Free energy of the Ising antiferromagnet on the square-centred square–octagon lattice

The infinite square-centred square–octagon lattice has sites A to E in each cell (x,y). The bonds are A–B, A–C, A–D, A–E(0,−1), B–C, B–D(−1,0), B–E, C–D, C–E, D–E and their translates, where a bare letter means cell 0. Each site has a spin + or −, and δᵢⱼ is 1 for equal spins and 0 otherwise. The Boltzmann weight has a factor (2/3)^δᵢⱼ for each bond. Up to a shift of the energy's zero, that is H = −ΣJσᵢσⱼ with βJ = −0.203. Z sums these weights on a box of N sites with free boundaries. Bound p = lim (ln Z)/N, which is −βf per site.

Bounds are rounded outwards (lower ones down, upper ones up). Gaps and percentages come from the printed numbers.

The best product state found is uniform. By Gibbs–Bogoliubov, p is at least any state's entropy plus its mean log weight, here ln 2 + ln(2/3), so p ≥ 0.2876.

Order the sites by y, then x, then letter, and write the weight as a product of one factor W per site, which depends on that site and on a few earlier ones, its shield. Summing over the last site turns its W into a number R(shield), and so on backwards, so each site multiplies Z by between min R and max R. Moving a positive factor from some sites in one W to their translates in another leaves p unchanged, and can make R more even. Each site is numbered 0, and its shield 1, 2, … is the first k of its list, but always includes those before the semicolon, with which it interacts.
A: E(0,−1); D(−1,0), E(1,−1), E(−1,0), E(2,−1), E(3,−1), E(−2,0), E(4,−1)
B: A, D(−1,0); E(1,−1), E(−1,0), E(2,−1), E(−2,0), E(3,−1), E(−3,0)
C: B, A; E(1,−1), E(−1,0), E(2,−1), E(−2,0), E(3,−1), E(−3,0)
D: C, A; B, E(1,−1), E(2,−1), E(−1,0), E(3,−1), E(−2,0)
E: D, C, B; E(−1,0), E(−2,0), E(1,−1), E(2,−1), E(−3,0)
Shield states are listed up to reversing all spins.

With nothing moved, only the sites that interact with site 0 matter.
A: W = (2/3)^δ₀₁, and R = 2/3 + 1 = 5/3 always.
B: W = (2/3)^(δ₀₁ + δ₀₂), so R(++) = 4/9 + 1 = 13/9, R(+−) = 2×2/3 = 4/3.
C: W = (2/3)^(δ₀₁ + δ₀₂), so R(++) = 4/9 + 1 = 13/9, R(+−) = 2×2/3 = 4/3.
D: W = (2/3)^(δ₀₁ + δ₀₂), so R(++) = 4/9 + 1 = 13/9, R(+−) = 2×2/3 = 4/3.
E: W = (2/3)^(δ₀₁ + δ₀₂ + δ₀₃), so R(+++) = 8/27 + 1 = 35/27, R(++−) = R(+−+) = R(+−−) = 4/9 + 2/3 = 10/9.
Hence 5/3 × 4/3 × 4/3 × 4/3 × 10/9 ≤ e^(5p) ≤ 5/3 × 13/9 × 13/9 × 13/9 × 35/27, and 0.295 ≤ p ≤ 0.375.

At k = 1, move factors from 1,2 of C to 0,1 of B; 1,2 of D to 0,2 of C; 2,3 of E to 0,1 of C and 1,2 of E to 0,1 of D.
A: W = (2/3)^δ₀₁, and R = 2/3 + 1 = 5/3 always.
B: W = (2/3)^(δ₀₁ + δ₀₂) · (18/17)^δ₀₁, so R(++) = 8/17 + 1 = 25/17, R(+−) = 12/17 + 2/3 = 70/51.
C: W = (2/3)^(δ₀₁ + δ₀₂) · (17/18)^δ₁₂ · (15/14)^δ₀₂ · (13/12)^δ₀₁, so R(++) = 0.4872 + 0.9444 ≈ 1.432, R(+−) = 0.7222 + 0.7143 ≈ 1.437.
D: W = (2/3)^(δ₀₁ + δ₀₂) · (14/15)^δ₁₂ · (13/12)^δ₀₁, so R(++) = 182/405 + 14/15 = 112/81, R(+−) = 13/18 + 2/3 = 25/18.
E: W = (2/3)^(δ₀₁ + δ₀₂ + δ₀₃) · (12/13)^(δ₁₂ + δ₂₃), so R(+++) = 128/507 + 144/169 = 560/507, R(++−) = R(+−−) = 16/39 + 8/13 = 40/39, R(+−+) = 4/9 + 2/3 = 10/9.
Hence, rounding outwards, 5/3 × 70/51 × 1.431 × 112/81 × 40/39 ≤ e^(5p) ≤ 5/3 × 25/17 × 1.437 × 25/18 × 10/9, and 0.307 ≤ p ≤ 0.339.

At k = 2, move factors from 1,2 of B to 0,2 of A; 1,2 of C to 0,1 of B; 1,2 of D to 0,2 of C; 2,3 of E to 0,1 of C and 1,2 of E to 0,1 of D.
A: W = (2/3)^δ₀₁ · (15/14)^δ₀₂, so R(++) = 5/7 + 1 = 12/7, R(+−) = 2/3 + 15/14 = 73/42.
B: W = (2/3)^(δ₀₁ + δ₀₂) · (14/15)^δ₁₂ · (18/17)^δ₀₁, and R = 112/255 + 14/15 = 70/51 always.
C: W = (2/3)^(δ₀₁ + δ₀₂) · (17/18)^δ₁₂ · (16/15)^δ₀₂ · (13/12)^δ₀₁, so R(++) = 0.485 + 0.944 = 1.429, R(+−) = 0.722 + 0.711 = 1.433.
D: W = (2/3)^(δ₀₁ + δ₀₂) · (15/16)^δ₁₂ · (13/12)^δ₀₁, and R = 65/144 + 15/16 = 25/18 always.
E: W = (2/3)^(δ₀₁ + δ₀₂ + δ₀₃) · (12/13)^(δ₁₂ + δ₂₃), so R(+++) = 128/507 + 144/169 = 560/507, R(++−) = R(+−−) = 16/39 + 8/13 = 40/39, R(+−+) = 4/9 + 2/3 = 10/9.
Hence, rounding outwards, 12/7 × 70/51 × 1.429 × 25/18 × 40/39 ≤ e^(5p) ≤ 73/42 × 70/51 × 1.434 × 25/18 × 10/9, and 0.313 ≤ p ≤ 0.333.

At k = 3, move factors from 1,2 of B to 0,2 of A; 1,2 of C to 0,1 of B; 2,3 of D to 1,0 of B; 1,2 of D to 0,2 of C; 1,3 of D to 0,1 of C; 2,3 of E to 0,1 of C; 1,2 of E to 0,1 of D and 1,3 of E to 0,3 of D.
A: W = (2/3)^δ₀₁ · (29/27)^δ₀₂, so R(+++) = R(++−) = 58/81 + 1 = 139/81, R(+−+) = R(+−−) = 2/3 + 29/27 = 47/27.
B: W = (2/3)^(δ₀₁ + δ₀₂) · (27/29)^δ₁₂ · (18/17)^δ₀₁ · (65/66)^δ₀₁, so R(+++) = R(++−) = 0.4315 + 0.9310 = 1.3625, R(+−+) = R(+−−) = 0.6952 + 0.6667 = 1.3619.
C: W = (2/3)^(δ₀₁ + δ₀₂) · (17/18)^δ₁₂ · (16/15)^δ₀₂ · (81/82)^δ₀₁ · (27/25)^δ₀₁, so R(+++) = R(++−) = 0.4777 + 0.9444 = 1.4221, R(+−+) = R(+−−) = 0.7112 + 0.7111 = 1.4223.
D: W = (2/3)^(δ₀₁ + δ₀₂) · (66/65)^δ₂₃ · (15/16)^δ₁₂ · (82/81)^δ₁₃ · (27/25)^(δ₀₁ + δ₀₃), so R(+++) = 0.499569 + 0.963675 ≈ 1.4632, R(++−) = 0.4500 + 1.0125 = 1.4625, R(+−+) = 0.7872 + 0.6749 = 1.4621, R(+−−) = 2×0.7311 = 1.4622.
E: W = (2/3)^(δ₀₁ + δ₀₂ + δ₀₃) · (25/27)^(δ₁₂ + δ₁₃ + δ₂₃), so R(+++) = 0.2352 + 0.7938 = 1.0290, R(++−) = R(+−+) = R(+−−) = 0.4115 + 0.6173 = 1.0288.
Hence, rounding outwards, 139/81 × 1.3618 × 1.4221 × 1.4620 × 1.0288 ≤ e^(5p) ≤ 47/27 × 1.3626 × 1.4224 × 1.4633 × 1.0291, and 0.3218 ≤ p ≤ 0.3251.

Next, arbitrary moved factors are optimized for each side separately, the lower one by a local search. The upper bound is then the Markov entropy decomposition, which replaces the entropy per site by that of a site given its shield. Gaps are relative to Δ = p − 0.2877, the gain over uniformly random states, which is 0.0357 at the midpoint of the best bounds.
k | shield states | p ≥ | p ≤ | gap/Δ | time
1 | 11 | 0.310 | 0.338 | 78% | 0.06 s
2 | 12 | 0.316 | 0.332 | 45% | 0.06 s
3 | 20 | 0.3219 | 0.3249 | 8.4% | 0.06 s
4 | 40 | 0.323379 | 0.323441 | 0.17% | 0.08 s
6 | 160 | 0.3234090 | 0.3234103 | 0.0036% | 0.2 s
8 | 640 | 0.323409645 | 0.323409671 | 7.3×10⁻⁵% | 0.6 s

The Bethe approximation, 0.3285, lies 14% of Δ above the best upper bound. At k = 6, the upper bound is 0.375 with nothing moved, no better with one-site factors, 0.3234129 with pairs, no better with triples and 0.3234103 with four-site factors, as with all factors.

The local distribution that attains the k = 8 upper bound has, uncertified, ⟨δᵢⱼ⟩ = 0.417, against 0.500 in the product state. With the weight (2/3)^(δᵢⱼ) changed to w^(δᵢⱼ), the bounds on p are these.
w | product state ≥ | k = 6 ≥ | k = 6 ≤
1/3 | −0.268 | −0.1844 | −0.1819
1/2 | 0.0009 | 0.096657 | 0.096745
3/5 | 0.182 | 0.2373586 | 0.2373667
2/3 | 0.287 | 0.3234090 | 0.3234103
3/4 | 0.405 | 0.42411464 | 0.42411473
4/5 | 0.470 | 0.48146607 | 0.48146609
7/8 | 0.559 | 0.56385171 | 0.56385172